Chiral 3-state clock chain, with J₁, J₂, J₃ and D₃

An infinite chain has angles φ that are multiples of 120°. The energy is the sum over i of w = J₁·2cos(φᵢ − φᵢ₋₁) + J₂·2cos(φᵢ − φᵢ₋₂) + J₃·2cos(φᵢ − φᵢ₋₃) + D₃·2cos(φᵢ − φᵢ₋₃ − 120°). Bound the least energy per site, E₀, over all sequences, for (J₁, J₂, J₃, D₃) = (1, 1, 1, −1), (5, −5, 5, 1) and (1, 3, 3, 3).

Only the turns φᵢ − φᵢ₋₁ matter. Write each as a digit, in units of 120°. A sequence is a walk v → v′ on 9 states, the last two symbols, and w(x) is the cost of appending x. For any function u, u(v′) − u(v) telescopes, so E₀ ≥ min [w + u(v′) − u(v)] over all steps. Any cycle's mean cost is an upper bound, and the best u reaches the minimum mean cycle.

For (1, 1, 1, −1), no step is cheaper than appending 1 to 00, so E₀ ≥ −1 − 1 − 1 − 2 = −5. Let fₖ(v) = min [w + fₖ₋₁(v′)], with f₀ = 0, be the least cost of k steps from v.

v | w(0) | w(1) | w(2) | f₁ | f₂ | f₃ | f₄
00 | 7 | −5 | −2 | −5 | −7 | −9 | −14
01 | −2 | −2 | 4 | −2 | −4 | −6 | −11
02 | 1 | 4 | −5 | −5 | −7 | −12 | −17
10 | 1 | −2 | 1 | −2 | −4 | −6 | −11
11 | 1 | 1 | −2 | −2 | −4 | −9 | −11
12 | 4 | −2 | −2 | −2 | −7 | −9 | −14
20 | 4 | 1 | −5 | −5 | −10 | −12 | −17
21 | 4 | −5 | 1 | −5 | −7 | −9 | −14
22 | −2 | 1 | 1 | −2 | −7 | −12 | −14

Cutting the walk into free pieces of k steps gives E₀ ≥ min fₖ/k = −5, −5, −4, −17/4. Karp's algorithm finds the cycle (022), which gives E₀ ≤ −4, leaving gaps of 9.1%, 9.1%, 0, 2.3%. Gaps are relative to the full range of the energy per site, from the minimum to the maximum mean cycle, 11. Take u = min [fₖ + 4k] over k = 0 to 4. Then no excess Δ = w + u(v′) − u(v) + 4 is negative:

v | u | Δ(0) | Δ(1) | Δ(2)
00 | −1 | 11 | 0 | 2
01 | 0 | 2 | 2 | 8
02 | −1 | 4 | 8 | 0
10 | 0 | 4 | 2 | 4
11 | 0 | 5 | 5 | 2
12 | 0 | 6 | 1 | 2
20 | −2 | 9 | 7 | 0
21 | −1 | 9 | 0 | 6
22 | 0 | 0 | 4 | 5

Δ vanishes along 22 → 20 → 02 → 22, which repeats (022), so E₀ = 2D₃ − J₂ − J₃ = −4. No other cycle ties. A cheapest fault, …(022) 02022 (022)…, pays 4 on 02 → 20. Now vary J₂ alone. As E₀ is concave, certificates at the crossings and limits (not shown) prove the whole table.

a ground state | E₀ | range
(12) | (4J₂ − 5)/2 | J₂ ≤ −3/2
(112) | J₂ − 4 | −3/2 ≤ J₂ ≤ 1/2
(022) | −3 − J₂ | J₂ ≥ 1/2

For (5, −5, 5, 1), no step is cheaper than appending 2 to 21, so E₀ ≥ −5 − 10 − 5 − 1 = −21.

v | w(0) | w(1) | w(2) | f₁ | f₂ | f₃ | f₄
00 | 9 | −3 | −6 | −6 | −12 | −33 | −51
01 | 12 | −6 | −6 | −6 | −24 | −45 | −63
02 | 9 | −6 | −3 | −6 | −27 | −45 | −66
10 | −3 | −6 | 9 | −6 | −12 | −30 | −51
11 | 9 | 9 | −18 | −18 | −36 | −57 | −75
12 | 24 | −18 | −6 | −18 | −39 | −57 | −78
20 | −6 | 9 | −3 | −6 | −12 | −30 | −48
21 | 24 | −3 | −21 | −21 | −39 | −60 | −78
22 | 12 | −21 | 9 | −21 | −42 | −60 | −81

So E₀ ≥ min fₖ/k = −21, −21, −20, −81/4. Karp's algorithm finds the cycle (12), which gives E₀ ≤ −39/2, leaving gaps of 5.1%, 5.1%, 1.7%, 2.6%. Gaps are relative to the full range, 117/4. Take u = min [fₖ + (39/2)k] over k = 0 to 4. Then no excess Δ = w + u(v′) − u(v) + 39/2 is negative:

v | u | Δ(0) | Δ(1) | Δ(2)
00 | 0 | 57/2 | 33/2 | 27/2
01 | 0 | 63/2 | 27/2 | 27/2
02 | 0 | 57/2 | 12 | 27/2
10 | 0 | 33/2 | 27/2 | 57/2
11 | 0 | 57/2 | 57/2 | 3/2
12 | 0 | 87/2 | 0 | 21/2
20 | 0 | 27/2 | 57/2 | 33/2
21 | −3/2 | 45 | 18 | 0
22 | −3 | 69/2 | 0 | 57/2

Δ vanishes along 12 → 21 → 12, which repeats (12), so E₀ = (4J₂ + D₃ − 2J₁ − 2J₃)/2 = −39/2. No other cycle ties. A cheapest fault, …(12) 212 (12)…, pays 21/2 on 12 → 22. Now vary J₂ alone.

a ground state | E₀ | range
(12) | (4J₂ − 19)/2 | J₂ ≤ −3/2
(122) | J₂ − 11 | −3/2 ≤ J₂ ≤ 5/2
(011) | −6 − J₂ | J₂ ≥ 5/2

For (1, 3, 3, 3), no step is cheaper than appending 2 to 00, so E₀ ≥ −1 − 3 − 3 − 3 = −10.

v | w(0) | w(1) | w(2) | f₁ | f₂ | f₃ | f₄
00 | 11 | −1 | −10 | −10 | −17 | −18 | −28
01 | 2 | −10 | 8 | −10 | −17 | −27 | −37
02 | −7 | 8 | −1 | −7 | −8 | −18 | −25
10 | 11 | −10 | −1 | −10 | −20 | −27 | −37
11 | −7 | −1 | 8 | −7 | −17 | −27 | −34
12 | 2 | 8 | −10 | −10 | −11 | −12 | −22
20 | 2 | −1 | −1 | −1 | −11 | −18 | −28
21 | 2 | −1 | −1 | −1 | −11 | −18 | −28
22 | 2 | −1 | −1 | −1 | −2 | −12 | −19

So E₀ ≥ min fₖ/k = −10, −10, −9, −37/4. Karp's algorithm finds the cycle (011), which gives E₀ ≤ −9, leaving gaps of 5.0%, 5.0%, 0, 1.3%. Gaps are relative to the full range, 20. Take u = min [fₖ + 9k] over k = 0 to 4. Then no excess Δ = w + u(v′) − u(v) + 9 is negative:

v | u | Δ(0) | Δ(1) | Δ(2)
00 | −1 | 20 | 8 | 0
01 | −1 | 10 | 0 | 17
02 | 0 | 2 | 17 | 8
10 | −2 | 21 | 0 | 10
11 | 0 | 0 | 8 | 16
12 | −1 | 12 | 18 | 0
20 | 0 | 10 | 7 | 8
21 | 0 | 9 | 8 | 7
22 | 0 | 11 | 8 | 8

Δ vanishes along 11 → 10 → 01 → 11, which repeats (011), so E₀ = −J₂ − J₃ − D₃ = −9. No other cycle ties. A cheapest fault, …(011) 1 (011)…, pays 8 on 11 → 11. Now vary J₂ alone.

a ground state | E₀ | range
(12) | (4J₂ − 5)/2 | J₂ ≤ −9/2
(122) | J₂ − 7 | −9/2 ≤ J₂ ≤ 1/2
(011) | −6 − J₂ | J₂ ≥ 1/2